Heisenberg network of six spins with a staggered mode

With Pauli matrices X, Y, Z, and no cut-off on the quanta, whose energy is the unit,
H = h + a†a + gV(a + a†), g = 0.2,
h = Z₁ + Z₂ + Z₃ + Z₄ + Z₅ + Z₆ + 0.5(X₁X₂ + Y₁Y₂ + Z₁Z₂ + X₁X₃ + Y₁Y₃ + Z₁Z₃ + X₂X₃ + Y₂Y₃ + Z₂Z₃ + X₂X₅ + Y₂Y₅ + Z₂Z₅ + X₂X₆ + Y₂Y₆ + Z₂Z₆ + X₃X₄ + Y₃Y₄ + Z₃Z₄ + X₃X₆ + Y₃Y₆ + Z₃Z₆ + X₄X₅ + Y₄Y₅ + Z₄Z₅),
V = Z₁ − Z₂ − Z₃ + Z₄ + Z₅ + Z₆.
Enclose the lowest energy E.

Bounds are rounded outwards (lower ones down, upper ones up). Gaps come from the printed numbers.

h has the lowest level −6.591. With |A|² = A†A, dropping |a + gV|² leaves h − 0.04V² ≥ −7.313, where
V² = 6 − 2(Z₁Z₂ + Z₁Z₃ − Z₁Z₄ − Z₁Z₅ − Z₁Z₆ − Z₂Z₃ + Z₂Z₄ + Z₂Z₅ + Z₂Z₆ + Z₃Z₄ + Z₃Z₅ + Z₃Z₆ − Z₄Z₅ − Z₄Z₆ − Z₅Z₆).
The bound ignores the commutators
C = [h, V] = 2i(X₁Y₂ − Y₁X₂ + X₁Y₃ − Y₁X₃ − X₂Y₅ + Y₂X₅ − X₂Y₆ + Y₂X₆ − X₃Y₄ + Y₃X₄ − X₃Y₆ + Y₃X₆),
D = [V, C] = −8(X₁X₂ + Y₁Y₂ + X₁X₃ + Y₁Y₃ + X₂X₅ + Y₂Y₅ + X₂X₆ + Y₂Y₆ + X₃X₄ + Y₃Y₄ + X₃X₆ + Y₃Y₆),
C†C = 48 − 8(Z₁Z₂ + Z₁Z₃ − X₁X₄ − Y₁Y₄ − X₁X₅ − Y₁Y₅ + Z₂Z₅ + Z₂Z₆ + Z₃Z₄ + Z₃Z₆ − X₄X₆ − Y₄Y₆ − X₅X₆ − Y₅Y₆) + 16(X₁X₆ + Y₁Y₆ + X₂X₃ + Y₂Y₃) − 8(X₁Y₂X₃Y₄ − X₁Y₂Y₃X₄ − Y₁X₂X₃Y₄ + Y₁X₂Y₃X₄ + X₁X₂Y₃Y₅ − X₁Y₂Y₃X₅ − Y₁X₂X₃Y₅ + Y₁Y₂X₃X₅ + X₁X₂Y₃Y₆ + X₁Y₂X₃Y₆ + Y₁X₂Y₃X₆ + Y₁Y₂X₃X₆ − X₂X₃Y₄Y₅ + X₂Y₃X₄Y₅ + Y₂X₃Y₄X₅ − Y₂Y₃X₄X₅ − X₂X₃Y₄Y₆ + X₂Y₃X₄Y₆ + Y₂X₃Y₄X₆ − Y₂Y₃X₄X₆ − X₂X₃Y₅Y₆ + X₂Y₃Y₅X₆ + Y₂X₃X₅Y₆ − Y₂Y₃X₅X₆) + 16(X₁Y₂Y₃X₆ + Y₁X₂X₃Y₆).

Eigenstates have ⟨[H, Va]⟩ = ⟨(C − V)a − gV²⟩ = 0. Adding cg times this and its adjoint turns the square into |a + g(1 − c)V − gcC|², and leaves h − g²[(1 + c²)V² − c(1 − c)D + c²C†C]. Its lowest level, a lower bound on E for any c, is at least −7.247 at c = 0.05, −7.211 at 0.1, −7.205 at 0.15, −7.230 at 0.2 and −7.286 at 0.25 (near the best of eleven values tried, 10 ms in all). For c = 0.15 the operator is
h − 0.0409V² + 0.0051D − 0.0009C†C.

The adiabatic bound works with the coordinate q = (a + a†)/2 instead. The zero-point energy of an oscillator of frequency κ gives a†a ≥ (1 − κ²)q² − (1 − κ)/2, and what is left can be minimized at each q. The lowest level of h + 0.4qV is concave in q, so it lies above its chords, and its slope is at most 2.4 in size. At q = −1.4, −1.2, …, 1.4 it is at least −6.336, −6.099, −5.877, −5.735, −5.923, −6.128, −6.351, −6.592, −6.852, −7.131, −7.43, −7.748, −8.084, −8.437, −8.805. With κ = 0.3 the worst piece is −6.404 − 1.68q + 0.91q² − 0.35, at q ≈ 0.923, so E ≥ −7.530. A finer and wider grid gives −7.528 at κ = 0.3, and a coherent state at q = 0.8 gives E ≤ −7.107.

Ritz gives −6.945 with 1 quantum, −7.080 with 2, −7.1472 with 4 and −7.1527521 with 8. From below, E ≥ x if every 64×64 pivot Fₙ = h + n − x − (n + 1)g²VFₙ₊₁⁻¹V is positive, where a completed square shows Fₙ ≥ n/2 for large n. With that and Ritz at 19 quanta, E is in [−7.1527568, −7.1527567] (0.1 s). Relative to the shift from h's level (≈ 0.562) the gaps are 29% (square), 9.3% (commutator) and 67% (adiabatic).

uncertified means | h | V² | D | C†C
lowest level at c = 0 | −6.47 | 21.15 | 40.55 | 83.84
at c = 0.15 | −6.44 | 21.59 | 39.14 | 85.31
Ritz state, with ⟨a†a⟩ ≈ 0.68 | −6.41 | 21.57 | 38.63 | 87.31

As g varies, with the lower bounds on the left:
g | square | commutator (c) | adiabatic (κ) | E | coherent state
0.05 | −6.630 | −6.622 (0.15) | −6.760 (0.85) | [−6.619, −6.618] | −6.615
0.1 | −6.749 | −6.720 (0.15) | −6.956 (0.65) | [−6.707, −6.706] | −6.695
0.15 | −6.967 | −6.902 (0.15) | −7.200 (0.45) | [−6.873, −6.872] | −6.846
0.2 | −7.313 | −7.205 (0.15) | −7.528 (0.3) | [−7.153, −7.152] | −7.107
0.3 | −8.541 | −8.370 (0.1) | −8.724 (0.1) | [−8.292, −8.291] | −8.247
0.4 | −10.640 | −10.495 (0.1) | −10.885 (0.05) | [−10.417, −10.416] | −10.396